Two strictly correlated electrons in a dome-shaped dot with an exponential core

In the continuous plane, two electrons have a density ρ that is the sum of a part ∝ exp(−2r), holding 1.2, and a part ∝ (1 − r²/100) for r < 10, holding 0.8. Pairs at distance d repel with w = 1/d. V is the least mean repulsion of any plan, a joint distribution of the two positions with density ρ.

Bounds on the repulsion are rounded outwards (lower ones down, upper ones up). Gaps come from the printed numbers.

The distance is at most r₁ + r₂, with equality on opposite sides of the centre. Its mean is therefore at most ∫rρ = 1.2·1 + 0.8·(16/3) = 82/15, and as w is falling and convex, V ≥ w(∫rρ) ≥ 0.182. Placing the second electron at −r₁ gives V ≤ ∫ρ/(4r) ≤ 0.654. Convexity also makes it best to match small radii with large ones, since swapping partners brings two distances closer together whenever one pair has both larger radii. With N(r) the mean number within r, the optimal plan has N(r₁) = t and N(r₂) = 2 − t, for t uniform in (0, 1). The two radii meet at r = 1.51.

To bound its energy, cut t into K equal slices. Since w is convex, a pair's mean repulsion in a slice is at least w at its mean distance (Jensen), and at most the chord of w there, drawn across all distances that the positions' ranges allow (w at the least, if they are unbounded). For K = 5, with the chords from unrounded radii:
t | inner radius | outer radius | mean distance | repulsion ≥ | ≤
0 to 0.2 | 0 to 0.363 | 7.07 to ∞ | 0.227 + 8.13 | 0.1196 | 0.1415
0.2 to 0.4 | 0.363 to 0.588 | 5.41 to 7.07 | 0.4762 + 6.232 | 0.1490 | 0.1521
0.4 to 0.6 | 0.588 to 0.825 | 3.72 to 5.41 | 0.704 + 4.58 | 0.1892 | 0.1959
0.6 to 0.8 | 0.825 to 1.11 | 2.22 to 3.72 | 0.9616 + 2.903 | 0.2587 | 0.2727
0.8 to 1 | 1.11 to 1.51 | 1.51 to 2.22 | 1.295 + 1.821 | 0.3209 | 0.3310

Averaging over the slices, with the last upper bound standing for V in gap/V:
K | V ≥ | V ≤ | gap/V | time
1 | 0.182 | 0.663 | 231% | <0.01 s
2 | 0.202 | 0.278 | 36% | <0.01 s
5 | 0.20748 | 0.21864 | 5.4% | 0.01 s
20 | 0.20844 | 0.20925 | 0.39% | 0.03 s
100 | 0.208503 | 0.208549 | 0.022% | 0.1 s
500 | 0.20850592 | 0.20850888 | 0.0014% | 0.7 s

The dual certificate is the Kantorovich potential u, with u′(r) = w′(r + f), where f is the partner's radius, and u(∞) = 0. Then u(r₁) + u(r₂) − w(d) is greatest on the plan, where it equals 0.491, so V = ∫ρu − 0.491. Uncertified values:
r | N(r) | f | w(r + f) | u(r) | u(f)
0.067 | 0.010 | 9.43 | 0.105 | 0.491 | 0.106
0.16 | 0.050 | 8.66 | 0.113 | 0.489 | 0.115
0.3 | 0.148 | 7.55 | 0.127 | 0.487 | 0.131
0.48 | 0.303 | 6.20 | 0.150 | 0.484 | 0.157
0.64 | 0.446 | 5.04 | 0.176 | 0.480 | 0.188
0.82 | 0.596 | 3.75 | 0.219 | 0.473 | 0.237
1 | 0.729 | 2.65 | 0.274 | 0.462 | 0.303
1.3 | 0.906 | 1.78 | 0.325 | 0.434 | 0.382
1.6 | 1.035 | 1.425 | 0.331 | 0.401 | 0.421
2.9 | 1.304 | 0.953 | 0.260 | 0.286 | 0.465
5.4 | 1.598 | 0.590 | 0.167 | 0.177 | 0.481
7.5 | 1.847 | 0.307 | 0.128 | 0.132 | 0.487